Classical Heisenberg spins on the square lattice, with J₁ and J₄

The infinite square lattice consists of the integer points (x, y), with metric R² = x² + y². Each site has a classical unit vector S in three dimensions, and H = Σ J Sᵢ·Sⱼ, counting each pair once, with couplings labelled by symmetry class.

class | R² | example | pairs per site
1 | 1 | (0,0) to (1,0) | 2
4 | 5 | (0,0) to (2,1) | 4

Bound the ground-state energy per site, E₀, for (J₁, J₄) = (2, −1), (12, −1), (−3, 1) and (−2, 1).

Decimal bounds are rounded outwards (lower ones down, upper ones up). Gaps come from the printed bounds.

The Luttinger–Tisza method relaxes |S| = 1 on every site to ⟨|S|²⟩ = 1 on average. The energy is then a quadratic form in Fourier modes, so E₀ ≥ min λ(k), where λ is Λ = ½ Σ J e^(ik·r), summed over the separations r. Here k·r = ux + vy.
Λ = J₁(cos u + cos v) + 2J₄(cos 2u cos v + cos u cos 2v)

Symmetric points of the zone give:
k₁ = (0°, 0°): 2J₁ + 4J₄
k₂ = (180°, 0°): 0
k₃ = (180°, 180°): −2J₁ − 4J₄

For (2, −1), in terms of each class's mean C = ⟨Sᵢ·Sⱼ⟩, the energy per site is E = 4C₁ − 4C₄ ≥ −8. A squared sum of the spins a, b, c, … of a cluster is never negative, and averaging it over the cluster's symmetry images constrains these means. Brackets give the classes of its pairs. Elaborate squares can do better than simple ones, but are listed only where they match the best bound from λ.
On the 4-site cluster a (−1,−1), b (0,0), c (1,0), d (0,1) [bc, bd in class 1; ab, cd in a further class 2, with R² = 2; ac, ad in 4], ⟨|b + c + d − a|²⟩ = 4 + 4C₁ − 4C₄, so L₁ = 1 + C₁ − C₄ ≥ 0. So E + 4 = 4L₁ ≥ 0.
In floating point, λ = 0, 0, 0 at the symmetric points. A numerical search suggests the line k = (2q, q). Along it, with t = cos q, λ = −16t⁵ − 8t⁴ + 16t³ + 12t² − 4, which is least at t = 0. The least found is −4, at k = (180°, 90°).
Coplanar spins at azimuth k·r on the site at r, with k = (180°, 90°), all at polar angle 90° (as whenever none is given), have C = (−1/2, 1/2) and E = −4. So E₀ = −4. Relative to the size of the upper bound, the gaps were 100% (bonds) and 0 (squares). The lower bound used only ⟨|S|²⟩ = 1, so it holds for every mode. The uniform mode has eigenvalue 0, so at magnetization M, E ≥ −4 + 4M², and a field h ≥ 8, which adds −hM, saturates the spins.

For (12, −1), E = 24C₁ − 4C₄ ≥ −28.
On the straight row a (0,0), b (1,0), c (3,0) [ab in 1; bc in a further class 3, with R² = 4; ac in a further class 6, with R² = 9], ⟨|2a + 3b − c|²⟩ = 14 + 12C₁ − 6C₃ − 4C₆, so 7 + 6C₁ − 3C₃ − 2C₆ ≥ 0. On the straight row a (−1,0), b (0,0), c (1,0), d (2,0) [ab, bc, cd in 1; ac, bd in 3; ad in 6], ⟨|a + 3b + 3c + d|²⟩ = 20 + 30C₁ + 12C₃ + 2C₆, so 10 + 15C₁ + 6C₃ + C₆ ≥ 0. On a (−1,0), b (0,0), c (1,0), d (2,0), e (0,1), f (1,1) [ab, bc, be, cd, cf, ef in 1; ae, bf, ce, df in 2; ac, bd in 3; af, de in 4; ad in 6], ⟨|b + c + 4e + 4f − a − d|²⟩ = 36 + 46C₁ − 16C₄ − 4C₃ + 2C₆, so 18 + 23C₁ − 8C₄ − 2C₃ + C₆ ≥ 0. Adding these three with weights 8, 7 and 9 cancels C₃ and C₆ and leaves 288 + 360C₁ − 72C₄ ≥ 0, or L₂ = 4 + 5C₁ − C₄ ≥ 0. So E + 20 = 4L₂ + 4(1 + C₁) ≥ 0.
Here λ = 20, 0, −20 at the symmetric points. The least found is −20, at k₃.
Collinear spins with k = (180°, 180°) have C = (−1, −1) and E = −20. So E₀ = −20. The gaps were 40% (bonds) and 0 (squares).

For (−3, 1), E = −6C₁ + 4C₄ ≥ −10.
On the sites of L₁, ⟨|a − b + c + d|²⟩ = 4 − 4C₁ + 4C₄, so L₃ = 1 − C₁ + C₄ ≥ 0. So E + 6 = 4L₃ + 2(1 − C₁) ≥ 0.
Here λ = −2, 0, 2 at the symmetric points. A numerical search suggests the line k = (q, 0). Along it, with t = cos q, λ = 4t² − t − 5, which is least at t = 1/8, where it is −81/16. The least found is −5.0625, at k = (82.8°, 0°). A grid of N steps along each reciprocal period misses at most B(2π/N)²/8, where B sums bounds on Λ's second derivatives in those phases. With B = 26, the grids N = 8, 64, 8192 (refined only where needed, in interval arithmetic) have the least λ = −5, −5.0596, −5.0625, and so prove E₀ ≥ −7.1, −5.091, −5.0626.
Coplanar spins with k = (82.8°, 0°) have C = (0.5626666, −0.4216250) and E ≤ −5.0624. So −5.0626 ≤ E₀ ≤ −5.0624. The gaps were 98% (bonds), 19% (squares) and 0.0040% (Luttinger–Tisza, all from the grid and rounding).

For (−2, 1), E = −4C₁ + 4C₄ ≥ −8. Better, E + 4 = 4L₃ ≥ 0.
Here λ = 0, 0, 0 at the symmetric points. A numerical search suggests the line k = (−q, 180° + 2q). Along it, with t = cos q, λ = 16t⁵ − 8t⁴ − 16t³ + 12t² − 4, which is least at t = 0. The least found is −4, at k = (90°, 0°).
Coplanar spins with k = (90°, 0°) have C = (1/2, −1/2) and E = −4. So E₀ = −4. The gaps were 100% (bonds) and 0 (squares).